Raising a lower bound one operator at a time: one C–N π bond and one lone pair of the molecule N#[C][GaH][OH]

The molecule CH₂GaNO (SMILES N#[C][GaH][OH]). Bond lengths in Å: N–C 1.15. We keep 4 electrons in 3 atom-centred combinations of RHF/def2-SVP orbitals, and freeze the other 50. They are 1 = sp(N), 2 = p(N), 3 = p(C).

Let a_p and b_p remove an up and a down electron from orbital p, and E_pq = a_p†a_q + b_p†b_q. Then H = Σ h_pq E_pq + ½ Σ (pq|rs) (E_pq E_rs − δ_qr E_ps) is defined by these rounded integrals, with h_pq = h_qp and (pq|rs) = (qp|rs) = (rs|pq). Any others are set to zero. That can drop small repulsion integrals, apart from their mean field, which we add to h. With that and the rounding, this H is only a model of the active space. Energies are in millihartree.
h11 = −2285, h22 = −2068, h33 = −1382, h23 = −171
(11|11) = 761, (11|22) = 655, (11|33) = 324, (22|22) = 744, (22|33) = 384, (33|33) = 636
(12|12) = 87, (13|13) = 5, (23|23) = 8
(11|23) = −23, (22|23) = −14, (33|23) = −11
(12|13) = −12

E₀ is the lowest energy of this finite-basis H for N↑ = 2 up and N↓ = 2 down electrons. Write u_p = a_p†a_p and d_p = b_p†b_p for the occupations. ⟨H⟩ is linear in the moments, the expectation values of normal-ordered products, which make up the reduced density matrices (RDMs). As H is real, we can take the state to be real, so that a product and its adjoint have the same moment. We also average every state over exchanging up and down, so that ⟨d1⟩ = ⟨u1⟩ and so on. Minimizing ⟨H⟩ over all values of the moments that meet a chosen set of necessary conditions is a semidefinite program, and gives a lower bound (the variational 2-RDM method, or bootstrap).

The N-representability conditions that we impose are:
- Sum rules: ⟨(N↑ − 2)X⟩ = ⟨(N↓ − 2)X⟩ = 0, where X is 1, a_p†a_q or b_p†b_q.
- Box bounds: a product of occupations has a moment between 0 and 1, and any other moment is within ±0.5.
- ⟨A†A⟩ ≥ 0 for each single operator A that is a product of one or two creators or annihilators.
- The square O†O has ⟨O†O⟩ ≥ 0 for every real combination O of the operators in a chosen basis, so that their moment matrix ⟨A†B⟩ is positive semidefinite. It has a block for each way of changing N↑ and N↓, up to exchanging them: a†a (with b†b and 1), a†b, aa, ba, a†a†, a†b†, a and a†. Complete blocks give the P (pair), Q (hole pair) and G (particle–hole) conditions. With only two holes, Q alone would already be exact.

This H is small enough to diagonalize, so we do that first. To make a trial state, we take the main kets of the exact lowest state, and optimize and round their amplitudes. This trial state, which we don't normalize, gives an upper bound. In its kets, pq creates the singlet pair a_p†b_q† + a_q†b_p†, and pp creates a_p†b_p†.
ψ = 50|11 23⟩ + 39|11 22⟩ + 33|11 33⟩ − 3|22 33⟩
Its energy is U ≈ −5312.652, and its correlation energy, counted from the determinant of its most occupied natural orbitals, is 28. The orbitals hold 2.00, 1.06 and 0.94 electrons. By the gap we mean U minus the lower bound, and by a gain or loss a rise or fall of the lower bound. We also solve with complete blocks beforehand, and use that bound and E₀ to judge our progress and decide when to stop.

We start with the operators that come nearest to annihilating ψ, those whose ⟨A†A⟩ in ψ is under 0.7 times its average over all states with this number and spin:
Block a†a: a1†a2, a1†a3, b1†b2, b1†b3
Block a†b: a1†b1, a1†b2, a1†b3, a2†b3
Block aa: a3a2
Block ba: b2a2, b3a3
Block a†b†: a1†b1†, a1†b2†, a1†b3†, a2†b1†, a3†b1†
Block a†: a1†
The bound is then −5571.0.

At each step we look for single operators or small groups that would rule out the current minimizer, and shortlist them, mainly by cheap estimates that use ψ. We try each candidate by solving again, and keep the one that raises the bound most per operator. Those that we show or work through are picked afterwards: the winner, and a sample that favours large gains and violations. Choices are made before rounding, and ties or very near ties are broken arbitrarily. Gains, losses and computed bounds follow from the rounded gaps, so a very small gain or loss shows as zero. Moments, matrix entries, weights and other diagnostics are each rounded from unrounded values, so they can disagree in the last digits, or show as zero when small. Numbers are computed in floating point unless they are called proved. Proved bounds are rounded outwards, and the windows between them come from the printed numbers, as do percentages. By the minimizer we mean the optimal moments, taken near their analytic centre if they aren't unique.

The dual solution is a certificate: it writes ⟨H⟩ as the bound plus nonnegative terms, such as weighted squares. A term's slack is its value in ψ, so the slacks add up to the gap and show where the bound, or ψ, falls short. In a tight certificate, an operator's square can therefore have a large weight only if the operator nearly annihilates ψ. A certificate's split into squares isn't unique, so squares that we quote in different places can come from different splits. In tables, O combines the new operators, and perhaps some already in the basis, so that its square has a negative average at the minimizer.

Step 1. The gap is 258.3. We try 22 candidates, and show 8.
Terms with most slack, taking at most one from each block: 174(0.5 + ⟨a1†b1†b2a2⟩) has 85; the square of a3†b3† with weight 195 has 39; 48(0.5 − ⟨a1†b1†b3a2⟩) has 23.
The off-diagonal moments that lower the minimizer's energy most, relative to ψ, are ⟨a1†b1†b2a2⟩ = −0.5 (−0.01 in ψ; coefficient 174 in ⟨H⟩, counting every term with this moment), ⟨a1†b1†b3a2⟩ = 0.5 (0.02 in ψ; coefficient −48 in ⟨H⟩), ⟨a2†a3⟩ = 0.5 (0.473 in ψ; coefficient −684 in ⟨H⟩) and ⟨d2a2†a3⟩ = 0.5 (0.26 in ψ; coefficient −56 in ⟨H⟩).
add | O | ⟨O†O⟩ | in ψ | gain
a2†a1 | b1†b2 + 0.6 a2†a1 | −0.42 | 0.16 | 103.2
a2†b1 | a1†b2 − 0.6 a2†b1 | −0.42 | 0.16 | 103.6
a3†b1 | a1†b2 + 0.6 a3†b1 | −0.42 | 0.17 | 28.4
b1a1 | b2a2 + 0.4 b1a1 | −0.24 | 0.35 | 62.1
b1a1, b2a3 | b2a2 − 0.7 b2a3 + 0.5 b1a1 | −1.1 | 0.23 | 153.6
b2a3 | b2a2 − 0.6 b2a3 | −0.42 | 0.012 | 84.4
a2†b2† | a1†b1† + a2†b2† | −1.0 | 0.12 | 87.0
a3†b2† | a1†b1† − 0.6 a3†b2† | −0.42 | 0.10 | 23.7
We keep a2†b1, which moves an electron from sp(N) to p(N) and flips its spin.

Step 2. The gap is 154.7. We try 22 candidates, and show 10.
(a) The minimizer has ⟨d2a2†a3⟩ = 0.5 (0.26 in ψ; coefficient −56 in ⟨H⟩), ⟨u2d2⟩ = 0.03 (0.20 in ψ) and ⟨u2d3⟩ = 0.5. For O = b2a2 − 0.6 b3a2,
⟨O†O⟩ = ⟨u2d2⟩ + 0.36⟨u2d3⟩ − 1.2⟨d2a2†a3⟩ = 0.03 + 0.18 − 0.60 = −0.39, against 0.012 in ψ.
Adding b3a2 gains 53.4.
(b) For O = b2a2 − 0.6 b2a3,
⟨O†O⟩ = ⟨u2d2⟩ + 0.36⟨u2d3⟩ − 1.2⟨d2a2†a3⟩ = 0.03 + 0.18 − 0.60 = −0.39, against 0.012 in ψ.
Adding b2a3 gains 53.4.
(c) The minimizer has ⟨a1†b1†b3a3⟩ = −0.5 (−0.02 in ψ; coefficient 10 in ⟨H⟩), ⟨u1⟩ = 0.99, ⟨u3⟩ = 0.5 and ⟨u1d3⟩ = 0.5. For O = a1†b3 − 0.6 a3†b1,
⟨O†O⟩ = [⟨u3⟩ − ⟨u1d3⟩] + 0.36[⟨u1⟩ − ⟨u1d3⟩] + 1.2⟨a1†b1†b3a3⟩ = 0.00 + 0.18 − 0.60 = −0.42, against 0.17 in ψ.
Adding a3†b1 gains 10.0.
Gains from other candidates: u2, a2†a3 and b2†b3 → 14.0; a2†a3, d1 and b2†b3 → 8.4; a2†a3, d2 and b2†b3 → 14.0; a2†b2, a3†b2 and a3†b3 → 144.9; b1a1 → 5.0; b3a2 and b2a3 → 68.9; a3†b3† → 5.0.
We keep b3a2, which takes a pair from p(N) and p(C). The operator b3a2 − 1.1 b3a3 takes an electron from the antibonding combination of p(N) and p(C), φ2 − 1.1φ3 (where φ_p is orbital p), which holds only 0.03 up electrons. So its square averages to only 0.027 in ψ, against 0.33 for b3a2 alone. The new certificate has b3a2 in the square of b3a2 − 0.96 b2a2 − 0.92 b3a3, with weight 152.

Step 3. The gap is 101.3. We try 20 candidates, and show 9.
Slack in each block or other part of the certificate, leaving out any that rounds to zero: box bounds 34, single operators 31, a†b 20, ba 16.
Off the diagonal, the energy is lowered most by ⟨a1†b1†b2a2⟩ = −0.22 (−0.01 in ψ; coefficient 174 in ⟨H⟩), ⟨a2†a3⟩ = 0.5 (0.473 in ψ; coefficient −684 in ⟨H⟩), ⟨a2†b3†b2a3⟩ = −0.5 (0.33 in ψ; coefficient 16 in ⟨H⟩) and ⟨d2a2†a3⟩ = 0.34 (0.26 in ψ; coefficient −56 in ⟨H⟩).
The minimizer has ⟨u2d3⟩ = 0.474 (0.33 in ψ), ⟨u2⟩ = 0.60, ⟨u3⟩ = 0.526 and ⟨a2†b2†b3a3⟩ = 0.113. For O = a2†b3 + 0.7 a3†b2,
⟨O†O⟩ = [⟨u3⟩ − ⟨u2d3⟩] + 0.49[⟨u2⟩ − ⟨u2d3⟩] − 1.4⟨a2†b2†b3a3⟩ = 0.052 + 0.062 − 0.158 = −0.044, against 0.0043 in ψ.
Adding a3†b2 gains 9.6.
Other candidates:
add | O | ⟨O†O⟩ | in ψ | gain
1, a2†a3, b2†b3 | a2†a3 + b2†b3 − 0.7 | −1.1 | 0.77 | 9.5
u1, a2†a3, b2†b3 | a2†a3 + b2†b3 − 0.7 u1 | −1.2 | 0.76 | 10.6
a3†a1 | b1†b3 + 0.7 a3†a1 | −0.34 | 0.24 | 3.3
a3†b1 | a1†b3 − 0.7 a3†b1 | −0.53 | 0.24 | 56.0
b2a3 | b2a2 − 0.9 b3a2 − 0.9 b2a3 | −1.0 | 0.34 | 15.5
a2†b2† | a1†b1† + 0.9 a2†b2† | −0.36 | 0.094 | 32.9
a3†b3† | a1†b1† + a3†b3† | −1.0 | 0.17 | 5.0
a2†, a3† | a2† + 0.9 a3† | −0.11 | 0.048 | 20.1
We keep a3†b1, which moves an electron from sp(N) to p(C) and flips its spin. The operator a3†b1 + 1.1 a2†b1 puts an electron into the bonding combination of p(C) and p(N), φ3 + 1.1φ2, which already holds 0.97 up electrons. So its square averages to only 0.058 in ψ, against 0.53 for a3†b1 alone. The new certificate has a3†b1 in the square of a2†b1 + 0.95 a3†b1 − 0.16 a1†b2 − 0.024 a1†b3, with weight 222, and its cross terms with a3†b1 supply all of the coefficient 10 of ⟨a1†b1†b3a3⟩ in ⟨H⟩.

Step 4. The gap is 45.3. We try 20 candidates, and show 9.
Terms with most slack: 16(0.5 + ⟨a2†b3†b2a3⟩) has 13; the square of a2†b1 + 0.83 a3†b1 − 0.39 a1†b2 + 0.28 a1†b3 with weight 246 has 12; the square of b3a2 − 0.97 b2a2 − 0.94 b3a3 with weight 235 has 12.
(a) The minimizer has ⟨u2d3⟩ = 0.443 (0.33 in ψ), ⟨u2⟩ = 0.54, ⟨u3⟩ = 0.508, ⟨u2d2⟩ = 0.14, ⟨a2†a3⟩ = 0.467 and ⟨d2a2†a3⟩ = 0.251. For O = a2†b3 − 0.5 a2†b2,
⟨O†O⟩ = [⟨u3⟩ − ⟨u2d3⟩] + 0.25[⟨u2⟩ − ⟨u2d2⟩] − [⟨a2†a3⟩ − ⟨d2a2†a3⟩] = 0.065 + 0.100 − 0.216 = −0.051, against 0.0084 in ψ.
Adding a2†b2 gains 15.8.
(b) The minimizer has ⟨a2†b3†b2a3⟩ = −0.5 (0.33 in ψ; coefficient 16 in ⟨H⟩). For O = b2a2 − 0.9 b3a2 − 0.9 b2a3,
⟨O†O⟩ = ⟨u2d2⟩ + 1.62⟨u2d3⟩ − 3.6⟨d2a2†a3⟩ + 1.62⟨a2†b3†b2a3⟩ = 0.14 + 0.72 − 0.90 − 0.81 = −0.85, against 0.34 in ψ.
Adding b2a3 gains 15.0.
(c) The minimizer has ⟨u3d3⟩ = 0.102 (0.14 in ψ) and ⟨d3a2†a3⟩ = 0.213. For O = a3†b3† + 0.6 a2†b3†,
⟨O†O⟩ = [1 − 2⟨u3⟩ + ⟨u3d3⟩] + 0.36[1 − ⟨u2⟩ − ⟨u3⟩ + ⟨u2d3⟩] + 1.2[⟨d3a2†a3⟩ − ⟨a2†a3⟩] = 0.086 + 0.142 − 0.305 = −0.077, against 0.011 in ψ.
Adding a2†b3† and a3†b3† gains 26.2, and separately they gain 0.0 and 6.4.
Gains from other candidates: a2†b2, a3†b2 and a3†b3 → 42.9; a2†b2 and a3†b3 → 29.6; a3†b3 → 9.2; a2†b2† → 9.3; a2†b3†, a3†b2† and a3†b3† → 39.6; a3†b2† and a3†b3† → 26.2.
We keep a2†b2, which flips the spin in p(N). The operator a2†b2 − 1.1 a2†b3 takes an electron from the antibonding combination of p(N) and p(C), φ2 − 1.1φ3, which holds only 0.03 down electrons. So its square averages to only 0.025 in ψ, against 0.33 for a2†b2 alone. The new certificate has a2†b2 in the square of a2†b3 − 0.55 a2†b2 + …, with weight 522, and its cross terms with a2†b2 supply −573 of the coefficient −684 of ⟨a2†a3⟩ in ⟨H⟩.

Step 5. The gap is 29.47. We try 19 candidates, and show 8.
Terms with most slack: 16(0.5 + ⟨a2†b3†b2a3⟩) has 13; the square of a2†b1 + 0.98 a3†b1 − 0.42 a1†b2 − 0.2 a1†b3 with weight 140 has 8.
(a) The minimizer has ⟨a2†b3†b2a3⟩ = −0.5 (0.33 in ψ; coefficient 16 in ⟨H⟩), ⟨u2d2⟩ = 0.17, ⟨u2d3⟩ = 0.40 and ⟨d2a2†a3⟩ = 0.26. For O = b2a2 − b3a2 − b2a3,
⟨O†O⟩ = ⟨u2d2⟩ + 2⟨u2d3⟩ − 4⟨d2a2†a3⟩ + 2⟨a2†b3†b2a3⟩ = 0.17 + 0.80 − 1.04 − 1.00 = −1.07, against 0.49 in ψ.
Adding b2a3 would constrain ⟨a2†b3†b2a3⟩, whose box-bound term has slack 13.3. It gains 14.34.
(b) The minimizer has ⟨u1⟩ = 0.96, ⟨u3⟩ = 0.51, ⟨u2u3⟩ = 0.04, ⟨u1a2†a3⟩ = 0.46 and ⟨d1a2†a3⟩ = 0.46. For O = a2†a3 + b2†b3 − 0.7 u1,
⟨O†O⟩ = 2[⟨u3⟩ − ⟨u2u3⟩] + 0.49⟨u1⟩ + 2⟨a2†b3†b2a3⟩ − 1.4⟨u1a2†a3⟩ − 1.4⟨d1a2†a3⟩ = 0.94 + 0.47 − 1.00 − 0.64 − 0.64 = −0.87, against 0.76 in ψ.
Adding u1, a2†a3 and b2†b3 would constrain ⟨a2†b3†b2a3⟩, whose box-bound term has slack 13.3. They gain 7.53, though none of them helps alone.
(c) The minimizer has ⟨a2†b3†b2a3⟩ = −0.5 (0.33 in ψ; coefficient 16 in ⟨H⟩), ⟨u3⟩ = 0.507 and ⟨u2u3⟩ = 0.040. For O = a2†a3 + b2†b3,
⟨O†O⟩ = 2[⟨u3⟩ − ⟨u2u3⟩] + 2⟨a2†b3†b2a3⟩ = 0.934 − 1.000 = −0.066, against 1.6 in ψ.
Adding a2†a3 and b2†b3 would constrain ⟨a2†b3†b2a3⟩, whose box-bound term has slack 13.3. They gain 0.49, though neither helps alone.
Gains from other candidates: a3†b2 → 11.82; a3†b3 → 13.73; a2†b2† → 5.86; a2†b3† and a3†b2† → 8.51; a2†b3†, a3†b2† and a3†b3† → 28.99.
We keep b2a3, which takes a pair from p(N) and p(C). The operator b2a3 − 0.9 b2a2 takes an electron from the antibonding combination of p(C) and p(N), φ3 − 0.9φ2, which holds only 0.03 up electrons. So its square averages to only 0.031 in ψ, against 0.33 for b2a3 alone. The new certificate has b2a3 in the square of b2a2 − 0.63 b2a3 − 0.05 b3a2 + …, with weight 241, and its cross terms with b2a3 supply all of the coefficient 16 of ⟨a2†b3†b2a3⟩ in ⟨H⟩.

If a square averages to −v at the minimizer, forcing it up to zero should raise the bound by about kv²/2, where k is its stiffness. A new operator often gains more than that, since it allows other squares too. One extra solve gives the stiffness of every square: 1/k = gᵀ(∇²Φ)⁻¹g, where g is the gradient of that average with respect to the independent moments, and Φ = −μ Σ log det is the interior-point solver's barrier, summed over the blocks and scalar inequalities, at the central path's point with μ = gap/200. These estimates can be a poor guide, so we leave them out at steps where box bounds account for much of the gap, and out of a step's table, or its set of worked examples, if that has an estimate far above the gap.

Step 6. The gap is 15.13. We try 13 candidates, and show 8.
Slack by part: a†b 12.5, ba 2.6.
Terms with most slack: the square of a2†b1 + 0.97 a3†b1 − 0.43 a1†b2 − 0.17 a1†b3 with weight 138 has 8.0; the square of b2a2 − 0.34 b3a2 − 0.34 b2a3 + … with weight 443 has 2.5.
(a) The minimizer has ⟨u2d3⟩ = 0.393 (0.33 in ψ), ⟨u2⟩ = 0.533, ⟨u2d2⟩ = 0.18 and ⟨d2a2†a3⟩ = 0.264. For O = a3†b2 + 0.7 a2†b2,
⟨O†O⟩ = [⟨u2⟩ − ⟨u2d3⟩] + 0.49[⟨u2⟩ − ⟨u2d2⟩] − 1.4⟨d2a2†a3⟩ = 0.140 + 0.173 − 0.370 = −0.057, against 0.0021 in ψ.
Adding a3†b2 would give the enlarged matrix the lowest eigenvalue −0.037, whose eigenvector's square has stiffness 10000, which suggests a gain of 6.8. It gains 10.40.
(b) The minimizer has ⟨a2†b3†b2a3⟩ = 0.393 (0.33 in ψ; coefficient 16 in ⟨H⟩), ⟨u2u3⟩ = 0.037 (0.00 in ψ), ⟨u3⟩ = 0.504, ⟨a2†a3⟩ = 0.463 and ⟨d3a2†a3⟩ = 0.198. For O = b3†b2 − 0.7 d3 − 0.5 a3†a2,
⟨O†O⟩ = 1.25[⟨u2⟩ − ⟨u2u3⟩] + 0.49⟨u3⟩ − 1.4⟨a2†a3⟩ − ⟨a2†b3†b2a3⟩ + 0.7⟨d3a2†a3⟩ = 0.620 + 0.247 − 0.648 − 0.393 + 0.139 = −0.035, against 0.053 in ψ.
Adding a3†a2, b3†b2 and d3 would give eigenvalue −0.020 and stiffness 7700, so we expect 1.5. They gain 2.14, though none of them helps alone.
(c) The minimizer has ⟨u3d3⟩ = 0.118 (0.144 in ψ). For O = a3†b3† + 0.6 a2†b3†,
⟨O†O⟩ = [1 − 2⟨u3⟩ + ⟨u3d3⟩] + 0.36[1 − ⟨u2⟩ − ⟨u3⟩ + ⟨u2d3⟩] + 1.2[⟨d3a2†a3⟩ − ⟨a2†a3⟩] = 0.110 + 0.128 − 0.318 = −0.080, against 0.011 in ψ.
Adding a2†b3† and a3†b3† would give eigenvalue −0.064 and stiffness 4800, so we expect 10. They gain 14.61, and separately they gain 0.01 and 4.10.
Gains from other candidates: a3†a2, u3 and b3†b2 → 2.14; b1a1 → 3.37; a2†b3† and a3†b2† → 3.45; a3†b2† and a3†b3† → 14.61; a3†b3† → 4.10.
We keep a3†b2, which moves an electron from p(N) to p(C) and flips its spin. The operator a3†b2 + 1.1 a2†b2 puts an electron into the bonding combination of p(C) and p(N), φ3 + 1.1φ2, which already holds 0.97 up electrons. So its square averages to only 0.034 in ψ, against 0.20 for a3†b2 alone. The new certificate has a3†b2 in the square of a3†b2 + 0.77 a2†b2 − 0.09 a1†b1 − 0.01 a2†b3, with weight 513, and its cross terms with a3†b2 supply 10 of the coefficient 16 of ⟨a2†b2†b3a3⟩ in ⟨H⟩.

Step 7. The gap is 4.73. We try 11 candidates.
Terms with most slack: the square of a1†b2 − 0.72 a1†b3 − 0.26 a2†b1 − 0.06 a3†b1 with weight 322 has 3.3.
As a check, we then solve for each operator not yet in block a†b, with these gains: a3†b3 → 2.36.
And for each not yet in block ba: b1a1 → 0.46; b2a1 → 0.00; b3a1 → 0.00; b1a2 → 0.00; b1a3 → 0.00.
And for each not yet in block a†b†: a2†b2† → 4.64; a2†b3† → 2.55; a3†b2† → 2.55; a3†b3† → 3.41.
The best of these is also the best of our candidates. We keep a2†b2†, which puts a pair into p(N). To see why a1†b1† and a2†b2† go together, note that a1†b1†|22 33⟩ = a2†b2†|11 33⟩. These kets have amplitudes −3 and 33 in ψ, so they cancel in a1†b1† + 0.091 a2†b2†. Its square averages to less than 0.000001 in ψ, against 0.0012 for a1†b1† alone. The new certificate has a2†b2† in the square of a1†b1† + 0.1 a2†b2†, with weight 986.

With 7 operators added, the bound is −5312.746 and the gap is 0.094. We stop here, because little is left to gain in this way.

To judge what completing one block would gain, we can add up kv²/2 over the negative eigenvectors that it would have at the last minimizer:
block | lowest eigenvalue | Σ kv²/2 | gain
a†a | −0.0015 | 0.41 | 0.067
a†b | −0.0015 | 0.42 | 0.067
aa | 0.0015 | 0 | 0.000
ba | −0.0013 | 0.42 | 0.060
a†a† | 0 | 0 | 0.000
a†b† | −0.0015 | 0.41 | 0.067
Completing every block, which gives all of P, Q and G, would leave a gap of 0.027. Adding the T1 and T2 conditions as well, ⟨O†O + OO†⟩ ≥ 0 for every cubic O, would leave 0.027.

To see which of the first 6 choices still matter, we take each out of the final basis in turn:
operators | gain when added | loss if removed now
a2†b1 | 103.6 | 0.141
b3a2 | 53.4 | 13.23
a3†b1 | 56.0 | 4.85
a2†b2 | 15.8 | 11.21
b2a3 | 14.34 | 13.23
a3†b2 | 10.40 | 9.38

For a proof in whole numbers, we take the conditions that we chose, and leave out operators or split blocks wherever that loses little. We then search for whole numbers near their sum-of-squares certificate for 20⟨H⟩, by lattice reduction and simulated annealing. Each Gram matrix Z below is given by its lower triangle. It is positive semidefinite, since in Gaussian elimination every pivot is positive, and so Σ Z_AB ⟨A†B⟩ ≥ 0.

a1†b2: 4289
a1†b3: −1335 1288
a3†b1: 480 −100 59
a2†b1: 326 0 44 38
Pivots: 4289, 872, 2.5, 0.16

a2†b3: 12675
a2†b2: −8156 11694
a3†b2: 140 8224 10726
Pivots: 12675, 6446, 0.65

b2a2: 371
b3a3: 300 305
b2a3: −262 −230 200
b3a2: −230 −210 160 161
Pivots: 371, 62, 10, 0.05

a1†b1†: 19599
a2†b2†: 2066 218
Pivots: 19599, 0.22

a2†b1†: 4441
a1†b2†: 1740 4437
a1†b3†: −215 −1134 3122
a3†b1†: −1077 −265 100 3106
Pivots: 4441, 3755, 2818, 2835

Sum rules: (N↑ − 2)(−35645 + 10220 u1 + 12500 u2 − 880 a2†a3 + 2540 u3 − 4336 d1 + 25985 d2 + 12415 d3)
Subtract the averages of all these from 20⟨H⟩. For example, these coefficients of 20⟨H⟩ split as follows:
⟨a2†a3⟩: −13680 = −18982 (a†b) + 4422 (a†b†) + 880 (sum rules)
⟨u1a2†a3⟩: −880 = −880 (sum rules)
⟨d1a2†a3⟩: −1840 = 2582 (a†b) − 4422 (a†b†)
⟨a1†b1†b2a2⟩: 3480 = −652 (a†b) + 4132 (a†b†)
⟨a1†b1†b3a2⟩: −960 = −960 (a†b)
⟨a1†b1†b3a3⟩: 200 = 200 (a†b)
⟨d2a2†a3⟩: −1120 = −136 (a†b) − 984 (ba)
⟨a2†b3†b2a3⟩: 320 = 320 (ba)
⟨a2†b2†b3a3⟩: 320 = −280 (a†b) + 600 (ba)
⟨d3a2†a3⟩: −880 = −880 (ba)
The remainder is −106213 − 43⟨u1d1⟩, which by the box bounds is at least −106256.
So E₀ ≥ −106256/20. The computed bound was −5312.746, so this shorter proof gives up 0.054.

With the trial state, we have proved −5312.800 ≤ E₀ ≤ −5312.652, a window of 0.148, or 0.53% of ψ's correlation energy. Our earlier diagonalization gave E₀ ≈ −5312.679, so the lower bound is off by 0.121 and the upper by 0.027.